A characteristic polynomial for the quantum dimer model on a graph of six sites and nine bonds

The bonds ⟨ij⟩ are 1–2, 1–3, 2–4, 3–4, 3–5, 3–6, 4–5, 4–6, 5–6. The states are the coverings of all sites by disjoint bonds. Each way of re-pairing two dimers has amplitude −t, and adds v to the energy of the covering that allows it. Enclose the lowest eigenvalue E₀ for
  (a) t = 1; v = 5
  (b) t = 2; v = −3
  (c) t = 3; v = −1
  (d) t = 1; v = −4

Bounds are rounded outwards (lower ones down, upper ones up). Percentages come from the rounded numbers as printed.

(a) No off-diagonal element is positive, so by Perron–Frobenius some ground state is nonnegative and has every symmetry. Up to the site permutations (5 6) and (1 2)(3 4), the amplitudes (with their weights) are ψ₁ on [1–2 3–4 5–6] (1), ψ₂ on [1–2 3–5 4–6] (2), ψ₃ on [1–3 2–4 5–6] (1). The weight w counts the configurations that share an amplitude. H is symmetric for the squared norm Σ wψ², and ⟨H⟩ = Σ wψ(Hψ)/Σ wψ². On the amplitudes, H acts as
  (Hψ)₁ = 15ψ₁ − 2ψ₂ − ψ₃
  (Hψ)₂ = −ψ₁ + 9ψ₂
  (Hψ)₃ = −ψ₁ + 5ψ₃
The sums of the principal minors, size by size, are 15 + 9 + 5 = 29; 133 + 74 + 45 = 252; 656. So q(x) = det(x − H) = x³ − 29x² + 252x − 656.

Expand about a whole number just below the spectrum: q(4 + u) = u³ − 17u² + 68u − 48. The roots u are real because H is Hermitian, and positive because the signs alternate. With cₖ the coefficient of uᵏ, Σ 1/u = −c₁/c₀ and Σ 1/u² = (c₁² − 2c₀c₂)/c₀², and each sum exceeds the term of the lowest root. Σ 1/u = 17/12 gives E₀ ≥ 4.7058 (Newton's step), and Σ 1/u² = (68² − 2·48·17)/48² gives E₀ ≥ 4 + 48/√2992 ≥ 4.8775. The quotient of the sums is a weighted mean of the roots, so E₀ ≤ 4 + 68·48/2992 ≤ 5.0910. The trial state ψ = (1, 0, 10) has Hψ = (5, −1, 49) and ⟨H⟩ = (5 + 490)/(1 + 100) = 495/101 ≤ 4.9010.

Hence 4.8775 ≤ E₀ ≤ 4.9010, a gap of 24% of the trial energy's depth below the best unsymmetrized configuration (at 5). Numerically (uncertified) E₀ ≈ 4.8960, so the lower bound has 79% of the slack.

(b) Now
  (Hψ)₁ = −9ψ₁ − 4ψ₂ − 2ψ₃
  (Hψ)₂ = −2ψ₁ − 8ψ₂
  (Hψ)₃ = −2ψ₁ − 3ψ₃
The minors add to −9 − 8 − 3 = −20; 64 + 23 + 24 = 111; −160. So q(x) = x³ + 20x² + 111x + 160.

Now q(−12 + u) = u³ − 16u² + 63u − 20. Σ 1/u = 63/20 gives E₀ ≥ −11.6826, and Σ 1/u² = (63² − 2·20·16)/20² gives E₀ ≥ −12 + 20/√3329 ≥ −11.6534. Their quotient gives E₀ ≤ −12 + 63·20/3329 ≤ −11.6215. The trial state ψ = (9, 5, 2) has Hψ = (−105, −58, −24) and ⟨H⟩ = (−945 − 580 − 48)/(81 + 50 + 4) = −1573/135 ≤ −11.6518.

Hence −11.6534 ≤ E₀ ≤ −11.6518, a gap of 0.060% of the trial energy's depth below the best unsymmetrized configuration (at −9). Numerically E₀ ≈ −11.65255, so the lower bound has 53% of the slack.

(c) Now
  (Hψ)₁ = −3ψ₁ − 6ψ₂ − 3ψ₃
  (Hψ)₂ = −3ψ₁ − 5ψ₂
  (Hψ)₃ = −3ψ₁ − ψ₃
The minors add to −3 − 5 − 1 = −9; −3 − 6 + 5 = −4; 48. So q(x) = x³ + 9x² − 4x − 48.

Now q(−9 + u) = u³ − 18u² + 77u − 12. Σ 1/u = 77/12 gives E₀ ≥ −8.8442, and Σ 1/u² = (77² − 2·12·18)/12² gives E₀ ≥ −9 + 12/√5497 ≥ −8.8382. Their quotient gives E₀ ≤ −9 + 77·12/5497 ≤ −8.8319. The trial state ψ = (5, 4, 2) has Hψ = (−45, −35, −17) and ⟨H⟩ = (−225 − 280 − 34)/(25 + 32 + 4) = −539/61 ≤ −8.8360.

Hence −8.8382 ≤ E₀ ≤ −8.8360, a gap of 0.038% of the trial energy's depth below the best unsymmetrized configuration (at −3). Numerically E₀ ≈ −8.83808, so the upper bound has 95% of the slack.

(d) Now
  (Hψ)₁ = −12ψ₁ − 2ψ₂ − ψ₃
  (Hψ)₂ = −ψ₁ − 9ψ₂
  (Hψ)₃ = −ψ₁ − 4ψ₃
The minors add to −12 − 9 − 4 = −25; 106 + 47 + 36 = 189; −415. So q(x) = x³ + 25x² + 189x + 415.

Now q(−13 + u) = u³ − 14u² + 46u − 14. Σ 1/u = 23/7 gives E₀ ≥ −12.6957, and Σ 1/u² = (46² − 2·14·14)/14² gives E₀ ≥ −13 + 14/√1724 ≥ −12.6629. Their quotient gives E₀ ≤ −13 + 46·14/1724 ≤ −12.6264. The trial state ψ = (8, 2, 1) has Hψ = (−101, −26, −12) and ⟨H⟩ = (−808 − 104 − 12)/(64 + 8 + 1) = −924/73 ≤ −12.6575.

Hence −12.6629 ≤ E₀ ≤ −12.6575, a gap of 0.82% of the trial energy's depth below the best unsymmetrized configuration (at −12). Numerically E₀ ≈ −12.66165, so the upper bound has 77% of the slack.